Three-index conditions on a few orbitals: protonated hydrogen cyanide (HCNH⁺), (10e, 10o)

The model geometry is linear, with these bond lengths in Å: C–N 1.14; C–H1 1.10; N–H2 1.02. H is the Coulomb Hamiltonian of 10 electrons in the 10 natural orbitals of a ¹A₁ CASSCF/def2-SVP solution, with 2 inner orbitals (2 a₁) kept full. This finite model is defined by its integrals in double precision, and its lower bounds say nothing about the continuum.

Orbitals (C2v labels; main atomic weights):
1 (a₁): σ(C–N); N 2s 48%, C 2s 22%
2 (a₁): σ(C–N, C–H, N–H); N 2p 30%, C 2s 21%, H1 1s 16%
3 (a₁): σ(C–N, C–H, N–H); C 2p 31%, N 2p 29%, H1 1s 19%
4 (b₁), 5 (b₂): π(C–N); N 2p 61%, C 2p 38%
6 (b₁), 7 (b₂): π*(C–N); C 2p 60%, N 2p 37%
8 (a₁): σ*(C–N, C–H1); C 2s 42%, H1 1s 24%, N 2s 20%
9 (a₁): σ*(N–H2); H2 1s 46%, H1 1s 14%, N 2s 13%
10 (a₁): σ*(C–N, C–H1); C 2p 35%, H1 1s 23%, N 2p 20%

The determinant Φ with occupations |2222200000⟩ lies at −93.0848 hartree. E is H's lowest singlet eigenvalue, in millihartree (mEh) from there, and −E will be called the correlation energy. On which orbitals must T1 and T2′ be imposed to mend the DQG lower bound?

Energy bounds are rounded outwards (lower ones down, upper ones up). The gaps and percentages that follow come from the printed numbers.

⟨H⟩ is linear in the one- and two-electron density matrices (the moments), so its minimum under conditions that every state obeys is a lower bound, here certified in interval arithmetic. The minimizing moments are called the optimum. With annihilators a, occupations n = a†a and their total N, ⟨B†B⟩ ≥ 0 for any linear combination B of monomials aa (D), a†a† (Q) or a†a (G). For aaa (T1) or a†aa (T2), the three-electron terms cancel in ⟨B†B + BB†⟩ ≥ 0. T2′ is ⟨B†B + CC†⟩ ≥ 0, where C is of type a†aa and B adds single annihilators to it. The moments are spin-invariant, and obey the sum rules ⟨X(N − 10)⟩ = ⟨XS_z⟩ = 0 for X = 1 or a†a.

Full CI (5,180 ¹A₁ functions) gives a state Ψ with the leading weights |2222200000⟩ 0.915, |2221111000⟩ 0.017, |2220220000⟩ 0.014, |2222002000⟩ 0.014, |1221210100⟩ 0.0037, |1222101100⟩ 0.0037 and occupations 1.984, 1.980, 1.979, 1.940, 1.940, 0.061, 0.061, 0.024, 0.019, 0.013. Ψ proves E ≤ −173.616 and is numerically exact, so a lower bound's gap to that is its own slack. DQG gives E ≥ −200.9 in 1 s, a gap of 27.284 mEh, or 16% of the correlation energy.

Restricted to k orbitals, T1 and T2′ are matrices with one row for each operator, or k(2k² − k + 1) spin-adapted rows. The DQG optimum, with (uncertified) occupations 1.978, 1.973, 1.975, 1.928, 1.928, 0.072, 0.072, 0.030, 0.026, 0.016, violates them by over 10⁻⁵ on 4 of the 45 pairs, 51 of the 120 triples and 173 of the 210 quadruples of orbitals. An eigenvalue is the least value of a condition's mean square over B with coefficients of norm 1. Each line below adds the conditions on one of the most violated sets to DQG, or on all sets of a size at once, as separate matrices.
orbitals | rows | lowest eigenvalue | E ≥ | DQG gap closed
{4,7} | 14 | −0.0011 | −200.9 | 0%
{5,6} | 14 | −0.0011 | −200.9 | 0%
{1,3,8} | 48 | −0.0028 | −200.9 | 0%
{4,6,7} | 48 | −0.0023 | −200.8 | 0.4%
{5,6,7} | 48 | −0.0023 | −200.8 | 0.4%
{1,3,8,10} | 116 | −0.0046 | −200.4 | 1.8%
{1,2,8,9} | 116 | −0.0045 | −200.5 | 1.5%
{2,3,8,9} | 116 | −0.0041 | −200.3 | 2.2%
{2,4,6,9} | 116 | −0.0039 | −200.6 | 1.1%
all pairs | 630 | – | −200.9 | 0%
all triples | 5760 | – | −200.4 | 1.8%

Now grow the best of those quadruples, 2, 3 [σ(C–N, C–H, N–H)], 8 [σ*(C–N, C–H1)] and 9 [σ*(N–H2)], by adding each time the orbital that exposes the lowest eigenvalue. The DQG optimum violates T1 on the set. Take B₁ = a₉↓a₉↑a₃↑ and B₂ = a₉↑a₈↑a₂↓ (braces are anticommutators).
rounded mean of | Ψ | DQG
{B₁†, B₁} = n₃↑n₉↑n₉↓ + (1−n₃↑)(1−n₉↑)(1−n₉↓) = 1 − n₃↑ − n₉↑ − n₉↓ + n₃↑n₉↑ + n₃↑n₉↓ + n₉↑n₉↓ | 0.00803 | 0.00319
{B₂†, B₂} = n₂↓n₈↑n₉↑ + (1−n₂↓)(1−n₈↑)(1−n₉↑) | 0.00402 | 0.00172
{B₁†, B₂} = −[n₉↑ + (1−n₉↑)]a†₃↑a†₉↓a₈↑a₂↓ = −a†₃↑a†₉↓a₈↑a₂↓ | 0.00153 | 0.00270
In the last column the cross term's size exceeds the Cauchy–Schwarz limit √(0.00319×0.00172) = 0.00234. For B = B₁ − B₂, ⟨B†B + BB†⟩ = 0.00319 + 0.00172 − 2×0.00270 = −0.00049, against 0.00899 in Ψ.
The DQG optimum violates T2′ on the set. Take B₁ = a†₈↓a₉↑a₃↑, B₂ = a†₃↓a₃↑a₂↑ and B₃ = a†₂↓a₃↑a₂↑.
rounded mean of | Ψ | DQG
{B₁†, B₁} = n₃↑(1−n₈↓)n₉↑ + (1−n₃↑)n₈↓(1−n₉↑) = n₈↓ − n₃↑n₈↓ + n₃↑n₉↑ − n₈↓n₉↑ | 0.00706 | 0.00465
{B₂†, B₂} = n₂↑n₃↑(1−n₃↓) + (1−n₂↑)(1−n₃↑)n₃↓ | 0.00360 | 0.00214
{B₃†, B₃} = n₂↑(1−n₂↓)n₃↑ + (1−n₂↑)n₂↓(1−n₃↑) | 0.00301 | 0.00082
{B₁†, B₂} = −[n₃↑ + (1−n₃↑)]a†₃↓a†₉↑a₈↓a₂↑ = −a†₃↓a†₉↑a₈↓a₂↑ | 0.00153 | 0.00270
{B₁†, B₃} = −[n₃↑ + (1−n₃↑)]a†₂↓a†₉↑a₈↓a₂↑ = −a†₂↓a†₉↑a₈↓a₂↑ | 0.00005 | −0.00046
{B₂†, B₃} = −[n₂↑n₃↑ − (1−n₂↑)(1−n₃↑)]a†₂↓a₃↓ = (1 − n₂↑ − n₃↑)a†₂↓a₃↓ | 0.00114 | 0.00106
For B = B₁ − 2B₂ + 2B₃, the last column gives ⟨B†B + BB†⟩ = 0.00465 + 4×0.00214 + 4×0.00082 − 4×0.00270 − 4×0.00046 − 8×0.00106 = −0.00463, against 0.01846 in Ψ. With 116 rows on {2,3,8,9} (1 s), E ≥ −200.3: 2.2% of the DQG gap is closed.

Adding orbital 1, 4, 5, 6, 7 or 10 would expose an eigenvalue of −0.0050, −0.00034, −0.00034, −0.0014, −0.0014 or −0.0043, so 1 [σ(C–N)] is next. The previous optimum violates T1 on the enlarged set. Take B₁ = a₃↓a₃↑a₂↑, B₂ = a₉↓a₉↑a₁↑, B₃ = a₉↓a₉↑a₂↑ and B₄ = a₉↓a₉↑a₃↑, with {B₁†, B₂} = 0.
rounded mean of | Ψ | optimum
{B₁†, B₁} = n₂↑n₃↑n₃↓ + (1−n₂↑)(1−n₃↑)(1−n₃↓) = 1 − n₂↑ − n₃↑ − n₃↓ + n₂↑n₃↑ + n₂↑n₃↓ + n₃↑n₃↓ | 0.97612 | 0.98015
{B₂†, B₂} = n₁↑n₉↑n₉↓ + (1−n₁↑)(1−n₉↑)(1−n₉↓) | 0.01051 | 0.00985
{B₃†, B₃} = n₂↑n₉↑n₉↓ + (1−n₂↑)(1−n₉↑)(1−n₉↓) | 0.00617 | 0.00550
{B₄†, B₄} = n₃↑n₉↑n₉↓ + (1−n₃↑)(1−n₉↑)(1−n₉↓) | 0.00803 | 0.00523
{B₁†, B₃} = [n₂↑ + (1−n₂↑)]a†₃↑a†₃↓a₉↓a₉↑ = a†₃↑a†₃↓a₉↓a₉↑ | −0.03988 | −0.05439
{B₁†, B₄} = −[n₃↑ + (1−n₃↑)]a†₂↑a†₃↓a₉↓a₉↑ = −a†₂↑a†₃↓a₉↓a₉↑ | 0.01822 | 0.02683
{B₂†, B₃} = [n₉↑n₉↓ − (1−n₉↑)(1−n₉↓)]a†₁↑a₂↑ = −(1 − n₉↑ − n₉↓)a†₁↑a₂↑ | 0.00274 | 0.00294
{B₂†, B₄} = [n₉↑n₉↓ − (1−n₉↑)(1−n₉↓)]a†₁↑a₃↑ = −(1 − n₉↑ − n₉↓)a†₁↑a₃↑ | 0.00206 | 0.00145
{B₃†, B₄} = [n₉↑n₉↓ − (1−n₉↑)(1−n₉↓)]a†₂↑a₃↑ = −(1 − n₉↑ − n₉↓)a†₂↑a₃↑ | −0.00315 | −0.00398
For B = B₁ − 8B₂ + 20B₃ + 13B₄, the last column gives ⟨B†B + BB†⟩ = 0.98015 + 64×0.00985 + 400×0.00550 + 169×0.00523 − 40×0.05439 + 26×0.02683 − 320×0.00294 − 208×0.00145 − 520×0.00398 = −0.09560, against 1.40907 in Ψ.
The previous optimum violates T2′ on the enlarged set. Take B₁ = a†₈↓a₉↑a₃↑, B₂ = a†₂↓a₃↑a₁↑, B₃ = a†₁↓a₃↑a₂↑ and B₄ = a†₃↓a₃↑a₂↑.
rounded mean of | Ψ | optimum
{B₁†, B₁} = n₃↑(1−n₈↓)n₉↑ + (1−n₃↑)n₈↓(1−n₉↑) = n₈↓ − n₃↑n₈↓ + n₃↑n₉↑ − n₈↓n₉↑ | 0.00706 | 0.00677
{B₂†, B₂} = n₁↑(1−n₂↓)n₃↑ + (1−n₁↑)n₂↓(1−n₃↑) | 0.00639 | 0.00657
{B₃†, B₃} = (1−n₁↓)n₂↑n₃↑ + n₁↓(1−n₂↑)(1−n₃↑) | 0.00689 | 0.00636
{B₄†, B₄} = n₂↑n₃↑(1−n₃↓) + (1−n₂↑)(1−n₃↑)n₃↓ | 0.00360 | 0.00205
{B₁†, B₂} = −[n₃↑ + (1−n₃↑)]a†₂↓a†₉↑a₈↓a₁↑ = −a†₂↓a†₉↑a₈↓a₁↑ | −0.00015 | −0.00082
{B₁†, B₃} = −[n₃↑ + (1−n₃↑)]a†₁↓a†₉↑a₈↓a₂↑ = −a†₁↓a†₉↑a₈↓a₂↑ | 0.00156 | 0.00141
{B₁†, B₄} = −[n₃↑ + (1−n₃↑)]a†₃↓a†₉↑a₈↓a₂↑ = −a†₃↓a†₉↑a₈↓a₂↑ | 0.00153 | 0.00209
{B₂†, B₃} = −[n₃↑ + (1−n₃↑)]a†₁↑a†₁↓a₂↓a₂↑ = −a†₁↑a†₁↓a₂↓a₂↑ | −0.00134 | −0.00306
{B₂†, B₄} = −[n₃↑ + (1−n₃↑)]a†₁↑a†₃↓a₂↓a₂↑ = −a†₁↑a†₃↓a₂↓a₂↑ | 0.00084 | 0.00160
{B₃†, B₄} = −[n₂↑n₃↑ − (1−n₂↑)(1−n₃↑)]a†₃↓a₁↓ = (1 − n₂↑ − n₃↑)a†₃↓a₁↓ | 0.00129 | 0.00184
For B = B₁ + 2B₂ + 2B₃ − 4B₄, the last column gives ⟨B†B + BB†⟩ = 0.00677 + 4×0.00657 + 4×0.00636 + 16×0.00205 − 4×0.00082 + 4×0.00141 − 8×0.00209 − 8×0.00306 − 16×0.00160 − 16×0.00184 = −0.00259, against 0.06638 in Ψ. With 230 rows on {1,2,3,8,9} (1.1 s), E ≥ −198.5: 8.8% of the DQG gap is closed.

Adding orbital 4, 5, 6, 7 or 10 would expose an eigenvalue of −0.00081, −0.00081, −0.0017, −0.0017 or −0.0056, so 10 [σ*(C–N, C–H1)] is next. The previous optimum violates T1 on the enlarged set. Take B₁ = a₁₀↑a₉↑a₁↑ and B₂ = a₉↑a₈↑a₃↑.
rounded mean of | Ψ | optimum
{B₁†, B₁} = n₁↑n₉↑n₁₀↑ + (1−n₁↑)(1−n₉↑)(1−n₁₀↑) = 1 − n₁↑ − n₉↑ − n₁₀↑ + n₁↑n₉↑ + n₁↑n₁₀↑ + n₉↑n₁₀↑ | 0.0060 | 0.0075
{B₂†, B₂} = n₃↑n₈↑n₉↑ + (1−n₃↑)(1−n₈↑)(1−n₉↑) | 0.0043 | 0.0010
{B₁†, B₂} = −[n₉↑ + (1−n₉↑)]a†₁↑a†₁₀↑a₈↑a₃↑ = −a†₁↑a†₁₀↑a₈↑a₃↑ | 0.0033 | 0.0039
In the last column the cross term's size exceeds the Cauchy–Schwarz limit √(0.0075×0.0010) = 0.0027. For B = B₁ − 2B₂, ⟨B†B + BB†⟩ = 0.0075 + 4×0.0010 − 4×0.0039 = −0.0041, against 0.0100 in Ψ.
The previous optimum violates T2′ on the enlarged set. Take B₁ = a†₂↓a₁₀↑a₁↑, B₂ = a†₂↓a₈↑a₁↑, B₃ = a†₂↓a₉↑a₂↑ and B₄ = a†₂↓a₈↑a₃↑.
rounded mean of | Ψ | optimum
{B₁†, B₁} = n₁↑(1−n₂↓)n₁₀↑ + (1−n₁↑)n₂↓(1−n₁₀↑) = n₂↓ − n₁↑n₂↓ + n₁↑n₁₀↑ − n₂↓n₁₀↑ | 0.00757 | 0.00752
{B₂†, B₂} = n₁↑(1−n₂↓)n₈↑ + (1−n₁↑)n₂↓(1−n₈↑) | 0.00548 | 0.00585
{B₃†, B₃} = n₂↑(1−n₂↓)n₉↑ + (1−n₂↑)n₂↓(1−n₉↑) | 0.00579 | 0.00547
{B₄†, B₄} = (1−n₂↓)n₃↑n₈↑ + n₂↓(1−n₃↑)(1−n₈↑) | 0.00688 | 0.00524
{B₁†, B₂} = [n₁↑(1−n₂↓) − (1−n₁↑)n₂↓]a†₁₀↑a₈↑ = (n₁↑ − n₂↓)a†₁₀↑a₈↑ | −0.00318 | −0.00325
{B₁†, B₃} = [(1−n₂↓) + n₂↓]a†₁↑a†₁₀↑a₉↑a₂↑ = a†₁↑a†₁₀↑a₉↑a₂↑ | 0.00060 | 0.00112
{B₁†, B₄} = [(1−n₂↓) + n₂↓]a†₁↑a†₁₀↑a₈↑a₃↑ = a†₁↑a†₁₀↑a₈↑a₃↑ | −0.00331 | −0.00393
{B₂†, B₃} = [(1−n₂↓) + n₂↓]a†₁↑a†₈↑a₉↑a₂↑ = a†₁↑a†₈↑a₉↑a₂↑ | −0.00028 | −0.00035
{B₂†, B₄} = [(1−n₂↓)n₈↑ − n₂↓(1−n₈↑)]a†₁↑a₃↑ = −(n₂↓ − n₈↑)a†₁↑a₃↑ | 0.00035 | −0.00080
{B₃†, B₄} = [(1−n₂↓) + n₂↓]a†₂↑a†₉↑a₈↑a₃↑ = a†₂↑a†₉↑a₈↑a₃↑ | 0.00247 | 0.00339
For B = 2B₁ + B₂ − 2B₃ + 3B₄, the last column gives ⟨B†B + BB†⟩ = 4×0.00752 + 0.00585 + 4×0.00547 + 9×0.00524 − 4×0.00325 − 8×0.00112 − 12×0.00393 + 4×0.00035 − 6×0.00080 − 12×0.00339 = −0.00823, against 0.03718 in Ψ. With 402 rows on {1,2,3,8,9,10} (2.3 s), E ≥ −191.59: 34% of the DQG gap is closed.

Adding orbital 4, 5, 6 or 7 would expose an eigenvalue of −0.0034, −0.0034, −0.0038 or −0.0038, so 6 [π*(C–N)] is next. With 644 rows on {1,2,3,6,8,9,10} (3.6 s), E ≥ −191.05: 36% of the DQG gap is closed.

Adding orbital 4, 5 or 7 would expose an eigenvalue of −0.0072, −0.0050 or −0.0048, so 4 [π(C–N)] is next. With 968 rows on {1,2,3,4,6,8,9,10} (12 s), E ≥ −186.27: 54% of the DQG gap is closed.

Adding orbital 5 or 7 would expose an eigenvalue of −0.0042 or −0.0036, so 5 [π(C–N)] is next. With 1,386 rows on {1,2,3,4,5,6,8,9,10} (8.5 s), E ≥ −183.80: 63% of the DQG gap is closed.

Orbital 7 [π*(C–N)] comes last. With 1,910 rows on {1,2,3,4,5,6,7,8,9,10} (16 s), E ≥ −174.767: 96% of the DQG gap is closed, and 1.151 mEh (0.66% of the correlation energy) is left.

So 8 of the 10 orbitals, with 51% of the rows, bring 56% of what all 10 gain.